Ising three-leg ladder, with J₁, J₂, J₃, J₄, J₅ and h

Each cell of an infinite three-leg ladder has spins a, b and c, each ±1. A prime marks a spin of the previous cell. The energy is the sum over cells of w = J₁(ab + bc) + J₂(aa′ + cc′) + J₃bb′ + J₄(ba′ + cb′) + J₅ac − h(a + b + c). Bound the least energy per cell, E₀, over all sequences, for (J₁, J₂, J₃, J₄, J₅, h) = (5, 4, 8, 6, 2, 6), (2, 3, −1, 1, −2, 6) and (−2, 2, −1, 2, 1, 4).

A sequence is a walk v → v′ on 8 states, the last cell, and w(x) is the cost of appending x. For any function u, u(v′) − u(v) telescopes, so E₀ ≥ min [w + u(v′) − u(v)] over all steps. Any cycle's mean cost is an upper bound, and the best u reaches the minimum mean cycle.

For (5, 4, 8, 6, 2, 6), no step is cheaper than appending +++ to −−−, so E₀ ≥ 10 − 8 − 8 − 12 + 2 − 18 = −34. Let fₖ(v) = min [w + fₖ₋₁(v′)], with f₀ = 0, be the least cost of k steps from v.

v | w(+++) | w(++−) | w(+−+) | w(+−−) | w(−++) | w(−+−) | w(−−+) | w(−−−) | f₁ | f₂ | f₃ | f₄ | f₅
+++ | 22 | 0 | −14 | −16 | 12 | −2 | −4 | 2 | −16 | −40 | −60 | −82 | −98
++− | 14 | 8 | −22 | −8 | 4 | 6 | −12 | 10 | −22 | −38 | −58 | −80 | −98
+−+ | −6 | −4 | −10 | 12 | −16 | −6 | 0 | 30 | −16 | −36 | −58 | −74 | −94
+−− | −14 | 4 | −18 | 20 | −24 | 2 | −8 | 38 | −24 | −44 | −66 | −82 | −102
−++ | 2 | −20 | −10 | −12 | 8 | −6 | 16 | 22 | −20 | −42 | −58 | −78 | −100
−+− | −6 | −12 | −18 | −4 | 0 | 2 | 8 | 30 | −18 | −34 | −54 | −76 | −92
−−+ | −26 | −24 | −6 | 16 | −20 | −10 | 20 | 50 | −26 | −46 | −66 | −86 | −108
−−− | −34 | −16 | −14 | 24 | −28 | −2 | 12 | 58 | −34 | −50 | −74 | −94 | −116

Cutting the walk into free pieces of k steps gives E₀ ≥ min fₖ/k = −34, −25, −74/3, −47/2, −116/5. Karp's algorithm finds the cycle (+++ +−− −++ ++− −−+), which gives E₀ ≤ −98/5, leaving gaps of 19%, 7.0%, 6.5%, 5.0%, 4.6%. Gaps are relative to the full range of the energy per cell, from the minimum to the maximum mean cycle, 388/5. Take u = min [fₖ + (98/5)k] over k = 0 to 5. Then no excess Δ = w + u(v′) − u(v) + 98/5 is negative:

v | u | Δ(+++) | Δ(++−) | Δ(+−+) | Δ(+−−) | Δ(−++) | Δ(−+−) | Δ(−−+) | Δ(−−−)
+++ | −18/5 | 208/5 | 104/5 | 46/5 | 0 | 162/5 | 106/5 | 46/5 | 36/5
++− | −12/5 | 162/5 | 138/5 | 0 | 34/5 | 116/5 | 28 | 0 | 14
+−+ | 0 | 10 | 66/5 | 48/5 | 122/5 | 4/5 | 68/5 | 48/5 | 158/5
+−− | −36/5 | 46/5 | 142/5 | 44/5 | 198/5 | 0 | 144/5 | 44/5 | 234/5
−++ | −14/5 | 104/5 | 0 | 62/5 | 16/5 | 138/5 | 82/5 | 142/5 | 132/5
−+− | 0 | 10 | 26/5 | 8/5 | 42/5 | 84/5 | 108/5 | 88/5 | 158/5
−−+ | −10 | 0 | 16/5 | 118/5 | 192/5 | 34/5 | 98/5 | 198/5 | 308/5
−−− | −18 | 0 | 96/5 | 118/5 | 272/5 | 34/5 | 178/5 | 198/5 | 388/5

Δ vanishes along −−+ → +++ → +−− → −++ → ++− → −−+, which repeats (+++ +−− −++ ++− −−+), so E₀ = (2J₁ − 6J₂ − 3J₃ − 6J₄ − 3J₅ − 3h)/5 = −98/5. No other cycle ties. A cheapest fault, …(+++ +−− −++ ++− −−+) +++ +−− −++ ++− +−+ −++ ++− −−+ (+++ +−− −++ ++− −−+)…, pays 4/5 on +−+ → −++. Now vary h ≥ 0 alone. As E₀ is concave, certificates at the crossings and limits (not shown) prove the whole table.

a ground state | E₀ | range
(++− −−+) | −18 | 0 ≤ h ≤ 10/3
(+++ +−− −++ ++− −−+) | (−80 − 3h)/5 | 10/3 ≤ h ≤ 20/3
(++− +−+ −++) | (−40 − 3h)/3 | 20/3 ≤ h ≤ 46/3
(+++ +−+) | 2 − 2h | 46/3 ≤ h ≤ 38
(+++) | 40 − 3h | h ≥ 38

For (2, 3, −1, 1, −2, 6), no step is cheaper than appending +++ to −+−, so E₀ ≥ 4 − 6 − 1 − 2 − 18 = −23.

v | w(+++) | w(++−) | w(+−+) | w(+−−) | w(−++) | w(−+−) | w(−−+) | w(−−−) | f₁ | f₂ | f₃ | f₄
+++ | −9 | −5 | −5 | 7 | −3 | −7 | 9 | 13 | −9 | −30 | −39 | −60
++− | −15 | 1 | −11 | 13 | −9 | −1 | 3 | 19 | −15 | −26 | −45 | −56
+−+ | −9 | −1 | −9 | 7 | −3 | −3 | 5 | 13 | −9 | −26 | −39 | −56
+−− | −15 | 5 | −15 | 13 | −9 | 3 | −1 | 19 | −15 | −26 | −45 | −56
−++ | −17 | −13 | −9 | 3 | 1 | −3 | 17 | 21 | −17 | −28 | −47 | −58
−+− | −23 | −7 | −15 | 9 | −5 | 3 | 11 | 27 | −23 | −32 | −53 | −62
−−+ | −17 | −9 | −13 | 3 | 1 | 1 | 13 | 21 | −17 | −26 | −47 | −56
−−− | −23 | −3 | −19 | 9 | −5 | 7 | 7 | 27 | −23 | −32 | −53 | −62

So E₀ ≥ min fₖ/k = −23, −16, −53/3, −31/2. Karp's algorithm finds the cycle (+++ −+−), which gives E₀ ≤ −15, leaving gaps of 19%, 2.4%, 6.3%, 1.2%. Gaps are relative to the full range, 42. Take u = min [fₖ + 15k] over k = 0 to 4. Then no excess Δ = w + u(v′) − u(v) + 15 is negative:

v | u | Δ(+++) | Δ(++−) | Δ(+−+) | Δ(+−−) | Δ(−++) | Δ(−+−) | Δ(−−+) | Δ(−−−)
+++ | 0 | 6 | 10 | 10 | 22 | 10 | 0 | 22 | 20
++− | 0 | 0 | 16 | 4 | 28 | 4 | 6 | 16 | 26
+−+ | 0 | 6 | 14 | 6 | 22 | 10 | 4 | 18 | 20
+−− | 0 | 0 | 20 | 0 | 28 | 4 | 10 | 12 | 26
−++ | −2 | 0 | 4 | 8 | 20 | 16 | 6 | 32 | 30
−+− | −8 | 0 | 16 | 8 | 32 | 16 | 18 | 32 | 42
−−+ | −2 | 0 | 8 | 4 | 20 | 16 | 10 | 28 | 30
−−− | −8 | 0 | 20 | 4 | 32 | 16 | 22 | 28 | 42

Δ vanishes along −+− → +++ → −+−, which repeats (+++ −+−), so E₀ = J₃ + J₅ − 2J₂ − h = −15. No other cycle ties. A cheapest fault, …(+++ −+−) +++ +++ −+− (+++ −+−)…, pays 6 on +++ → +++. Now vary J₄ alone.

a ground state | E₀ | range
(+++) | 2J₄ − 11 | J₄ ≤ −2
(+++ −+−) | −15 | −2 ≤ J₄ ≤ 4
(+−+) | −7 − 2J₄ | J₄ ≥ 4

For (−2, 2, −1, 2, 1, 4), no step is cheaper than appending +++ to −−−, so E₀ ≥ −4 − 4 + 1 − 4 + 1 − 12 = −22.

v | w(+++) | w(++−) | w(+−+) | w(+−−) | w(−++) | w(−+−) | w(−−+) | w(−−−) | f₁ | f₂ | f₃ | f₄
+++ | −8 | −6 | 6 | 0 | −2 | 4 | 4 | 2 | −8 | −20 | −28 | −40
++− | −12 | −2 | 2 | 4 | −6 | 8 | 0 | 6 | −12 | −22 | −32 | −42
+−+ | −10 | 0 | 0 | 2 | −4 | 10 | −2 | 4 | −10 | −20 | −30 | −40
+−− | −14 | 4 | −4 | 6 | −8 | 14 | −6 | 8 | −14 | −24 | −34 | −44
−++ | −16 | −14 | 6 | 0 | −2 | 4 | 12 | 10 | −16 | −26 | −36 | −46
−+− | −20 | −10 | 2 | 4 | −6 | 8 | 8 | 14 | −20 | −28 | −40 | −48
−−+ | −18 | −8 | 0 | 2 | −4 | 10 | 6 | 12 | −18 | −26 | −38 | −46
−−− | −22 | −4 | −4 | 6 | −8 | 14 | 2 | 16 | −22 | −30 | −42 | −50

So E₀ ≥ min fₖ/k = −22, −15, −14, −25/2. Karp's algorithm finds the cycle (+++ −−−), which gives E₀ ≤ −10, leaving gaps of 46%, 19%, 15%, 9.6%. Gaps are relative to the full range, 26. Take u = min [fₖ + 10k] over k = 0 to 4. Then no excess Δ = w + u(v′) − u(v) + 10 is negative:

v | u | Δ(+++) | Δ(++−) | Δ(+−+) | Δ(+−−) | Δ(−++) | Δ(−+−) | Δ(−−+) | Δ(−−−)
+++ | 0 | 2 | 2 | 16 | 6 | 2 | 4 | 6 | 0
++− | −2 | 0 | 8 | 14 | 12 | 0 | 10 | 4 | 6
+−+ | 0 | 0 | 8 | 10 | 8 | 0 | 10 | 0 | 2
+−− | −4 | 0 | 16 | 10 | 16 | 0 | 18 | 0 | 10
−++ | −6 | 0 | 0 | 22 | 12 | 8 | 10 | 20 | 14
−+− | −10 | 0 | 8 | 22 | 20 | 8 | 18 | 20 | 22
−−+ | −8 | 0 | 8 | 18 | 16 | 8 | 18 | 16 | 18
−−− | −12 | 0 | 16 | 18 | 24 | 8 | 26 | 16 | 26

Δ vanishes along −−− → +++ → −−−, which repeats (+++ −−−), so E₀ = 2J₁ − 2J₂ − J₃ − 2J₄ + J₅ = −10. The only other such cycle, (++− −++), shares no state with it, so there is no residual entropy. Now vary h ≥ 0 alone.

a ground state | E₀ | range
(+++ −−−) | −10 | 0 ≤ h ≤ 4
(++− −++) | −6 − h | 4 ≤ h ≤ 5
(+++) | 4 − 3h | h ≥ 5